Heisenberg network of five spins with a staggered mode

With Pauli matrices X, Y, Z, and no cut-off on the quanta, whose energy is the unit,
H = h + a†a + gV(a + a†), g = 0.2,
h = 0.5(X₁ + X₂ + X₃ + X₄ + X₅) + 0.5(X₁X₂ + Y₁Y₂ + Z₁Z₂ + X₁X₄ + Y₁Y₄ + Z₁Z₄ + X₂X₃ + Y₂Y₃ + Z₂Z₃ + X₂X₅ + Y₂Y₅ + Z₂Z₅ + X₃X₄ + Y₃Y₄ + Z₃Z₄ + X₄X₅ + Y₄Y₅ + Z₄Z₅),
V = Z₁ − Z₂ + Z₃ − Z₄ + Z₅.
Enclose the lowest energy E.

Bounds, which may include a small safety margin, are rounded outwards (lower ones down, upper ones up). Gaps come from the printed numbers.

h has the lowest level −5.500. With |A|² = A†A, dropping |a + gV|² leaves h − 0.04V² ≥ −6.112, where
V² = 5 − 2(Z₁Z₂ − Z₁Z₃ + Z₁Z₄ − Z₁Z₅ + Z₂Z₃ − Z₂Z₄ + Z₂Z₅ + Z₃Z₄ − Z₃Z₅ + Z₄Z₅).
The bound ignores the commutators
C = [h, V] = −i(Y₁ − Y₂ + Y₃ − Y₄ + Y₅) + 2i(X₁Y₂ − Y₁X₂ + X₁Y₄ − Y₁X₄ − X₂Y₃ + Y₂X₃ − X₂Y₅ + Y₂X₅ + X₃Y₄ − Y₃X₄ − X₄Y₅ + Y₄X₅),
D = [V, C] = −2(X₁ + X₂ + X₃ + X₄ + X₅) − 8(X₁X₂ + Y₁Y₂ + X₁X₄ + Y₁Y₄ + X₂X₃ + Y₂Y₃ + X₂X₅ + Y₂Y₅ + X₃X₄ + Y₃Y₄ + X₄X₅ + Y₄Y₅),
C†C = 53 + 8(X₁ + X₃ + X₅) + 12(X₂ + X₄) − 2(Y₁Y₂ + Y₁Y₄ + Y₂Y₃ + Y₂Y₅ + Y₃Y₄ + Y₄Y₅) − 8(Z₁Z₂ + Z₁Z₄ + Z₂Z₃ + Z₂Z₅ + Z₃Z₄ + Z₄Z₅) + 16(X₁X₃ + X₁X₅ + X₃X₅) + 18(Y₁Y₃ + Y₁Y₅ + Y₃Y₅) + 24X₂X₄ + 26Y₂Y₄ − 4(X₁Y₂Y₃ + Y₁Y₂X₃ + Y₁X₂Y₄ + Y₁Y₂X₄ + X₁Y₂Y₅ + Y₁Y₂X₅ + X₁Y₃Y₄ + Y₁X₃Y₄ + X₁Y₄Y₅ + Y₁Y₄X₅ + X₂Y₃Y₄ + Y₂Y₃X₄ + Y₂X₃Y₅ + Y₂Y₃X₅ + X₂Y₄Y₅ + Y₂X₄Y₅ + X₃Y₄Y₅ + Y₃Y₄X₅) + 8(Y₁X₂Y₃ + X₁Y₂Y₄ + Y₁X₂Y₅ + Y₁Y₃X₄ + Y₁X₄Y₅ + Y₂X₃Y₄ + X₂Y₃Y₅ + Y₂Y₄X₅ + Y₃X₄Y₅) − 8(X₁X₂Y₃Y₄ + X₁Y₂Y₃X₄ + Y₁X₂X₃Y₄ + Y₁Y₂X₃X₄ + X₁X₂Y₄Y₅ + X₁Y₂X₄Y₅ + Y₁X₂Y₄X₅ + Y₁Y₂X₄X₅ + X₂X₃Y₄Y₅ + X₂Y₃Y₄X₅ + Y₂X₃X₄Y₅ + Y₂Y₃X₄X₅) + 16(X₁Y₂X₃Y₄ + Y₁X₂Y₃X₄ + X₁Y₂Y₄X₅ + Y₁X₂X₄Y₅ + X₂Y₃X₄Y₅ + Y₂X₃Y₄X₅).

Eigenstates have ⟨[H, Va]⟩ = ⟨(C − V)a − gV²⟩ = 0. Adding cg times this and its adjoint turns the square into |a + g(1 − c)V − gcC|², and leaves h − g²[(1 + c²)V² − c(1 − c)D + c²C†C]. Its lowest level, a lower bound on E for any c, is at least −5.959 at c = 0.1, −5.920 at 0.15, −5.907 at 0.2, −5.920 at 0.25 and −5.958 at 0.3 (near the best of eleven values tried, 20 ms in all). For c = 0.2 the operator is
h − 0.0416V² + 0.0064D − 0.0016C†C.

The adiabatic bound works with the coordinate q = (a + a†)/2 instead. The zero-point energy of an oscillator of frequency κ gives a†a ≥ (1 − κ²)q² − (1 − κ)/2, and what is left can be minimized at each q. The lowest level of h + 0.4qV is concave in q, so it lies above its chords, and its slope is at most 2 in size. At q = 0, ±0.2, …, ±1.2 it is at least −5.501, −5.558, −5.713, −5.933, −6.193, −6.479, −6.785. With κ = 0.4 the worst piece is −5.049 − 1.43q + 0.84q² − 0.3, at q ≈ 0.851, so E ≥ −5.958. A finer and wider grid gives −5.956 at κ = 0.4, and a coherent state at q = 0.6 gives E ≤ −5.572.

Ritz gives −5.704 with 1 quantum, −5.756 with 2, −5.77463 with 4 and −5.7752835 with 8. From below, E ≥ x if every 32×32 pivot Fₙ = h + n − x − (n + 1)g²VFₙ₊₁⁻¹V is positive, where a completed square shows Fₙ ≥ n/2 for large n. With that and Ritz at 17 quanta, E is in [−5.7752838, −5.7752837] (60 ms). Relative to the shift from h's level (≈ 0.275) the gaps are 122% (square), 48% (commutator) and 66% (adiabatic).

uncertified means | h | V² | D | C†C
lowest level at c = 0 | −5.46 | 16.20 | 51.07 | 57.73
at c = 0.2 | −5.44 | 16.77 | 49.56 | 57.01
Ritz state, with ⟨a†a⟩ ≈ 0.23 | −5.29 | 16.41 | 48.48 | 73.49

As g varies, with the lower bounds on the left:
g | square | commutator (c) | adiabatic (κ) | E | coherent state
0.05 | −5.536 | −5.523 (0.2) | −5.526 (0.95) | [−5.514, −5.513] | −5.499
0.1 | −5.646 | −5.591 (0.2) | −5.598 (0.82) | [−5.557, −5.556] | −5.499
0.15 | −5.835 | −5.714 (0.2) | −5.733 (0.6) | [−5.638, −5.637] | −5.499
0.2 | −6.112 | −5.907 (0.2) | −5.956 (0.4) | [−5.776, −5.775] | −5.572
0.3 | −6.975 | −6.627 (0.15) | −6.804 (0.15) | [−6.415, −6.414] | −6.339
0.4 | −8.335 | −7.971 (0.1) | −8.269 (0.05) | [−7.808, −7.807] | −7.784